¹⁹F in the d5/2–s1/2 shell model with a surface delta force, spin 3/2

¹⁹F is modelled as one proton and two neutrons outside an inert ¹⁶O core, in the finite basis of the orbits 0d5/2 and 1s1/2 at ε = 0 and 0.9 MeV. They interact only through the surface delta force −4πA δ(Ω₁₂), with all radial integrals set to 1 and A = 1 MeV. Bound E, the lowest of the 6 levels with spin I = 3/2.

Bounds are rounded outwards (lower ones down, upper ones up). Gaps come from the printed numbers.

Diagonal elements of the interaction V, in MeV:
d5/2–d5/2, J = 0…5: −3.00, −1.63, −0.69, −0.91, −0.29, −1.43
d5/2–s1/2, J = 2, 3: −0.80, −2.00 (T = 0) and −1.20, 0 (T = 1)
s1/2–s1/2, J = 0, 1: −1.00, −1.00
Between J = 0 pairs in d5/2, s1/2, V ≈ [−3.00, −1.73; −1.73, −1.00].

Average over all determinants of protons (d5/2)¹, neutrons (d5/2)². Pair counts times means of the unrounded V, isospin 0 then 1, are (7/6)·(−1.286) + (11/6)·(−0.600) for d5/2–d5/2. With Σε = 0, this centroid, taken without regard to spin, is −2.60.

H is the sum over 3 pairs of V + (ε₁ + ε₂)/2, whose lowest eigenvalues, with their (J, T), are at least −3.809 (0, 1), −2.598 (3, 0), −2.273 (1, 0) and −1.626 (2, 1). So E ≥ 3·(−3.809) ≥ −11.43.

Minimizing ⟨H⟩ over two-body density matrices that obey necessary conditions gives a lower bound. Coupled to good angular momentum, the matrix has 16 entries, with ⟨I²⟩ = 15/4 (which fixes the spin only on average) and ⟨T²⟩ ≥ 3/4. D, Q and G require ⟨O†O⟩ ≥ 0 for O = aa, a†a† and a†a, and T1 and T2 require ⟨O†O + OO†⟩ ≥ 0 for a†a†a† and a†a†a, in blocks labelled by the rank and isospin of O. Where a row's optimum clearly violates a block not yet imposed, one is named.
conditions | blocks, largest size | E ≥ | gap | violated eigenvalue | time
D | 8, 2 | −9.32 | 207% | G(1, 0): −0.12 | 7 ms
DQ | 16, 2 | −9.32 | 207% | G(1, 0): −0.12 | 10 ms
DG | 20, 3 | −8.87 | 186% | T2(5/2, 1/2): −0.040 | 20 ms
DQG | 28, 3 | −8.87 | 186% | T2(5/2, 1/2): −0.040 | 20 ms
+T1 | 40, 6 | −8.87 | 186% | T2(5/2, 1/2): −0.040 | 50 ms
+T2 | 55, 18 | −8.58 | 173% | – | 80 ms
From above, diagonalization (29 states, 10 ms) gives −4.79. So −8.58 ≤ E ≤ −4.79 MeV, with the lower bound from the +T2 row, whose own certificate isn't printed. Gaps to that upper bound are shares of 2.19 MeV, the trial state's gain below the centroid.

In the trial state, the DQG certificate's squares make up its gap of 4.08 MeV (G 59%, D 41%). Of its 12 G blocks, these matter most. Listed, from unrounded values, are the lowest eigenvalue at the DQ optimum, the MeV lost if the block is dropped, its squares' value in the trial state, and the main transitions in its leading square.
block | eigenvalue | loss | value | transitions
(1, 0) | −0.12 | 0.14 | 1.26 | 60% d5/2→d5/2, 40% s1/2→s1/2
(3, 0) | −0.10 | 0.037 | 1.13 | 45% d5/2→d5/2, 33% s1/2→d5/2, 22% d5/2→s1/2

The orbits' occupations (uncertified), and the number of pairs in the fullest J = 0 isotriplet:
optimum | d5/2 | s1/2 | pairs
DQ | 2.51 | 0.49 | 2.13
DQG | 2.43 | 0.57 | 1.47
+T1 | 2.43 | 0.57 | 1.47
+T2 | 2.41 | 0.59 | 1.41
diagonalization | 2.26 | 0.74 | 0

With ⟨H⟩ ≤ −4.79 added, the last rung proves that the lowest state has, on average, 0.72 to 3.00 nucleons in d5/2 and 0.00 to 2.28 in s1/2.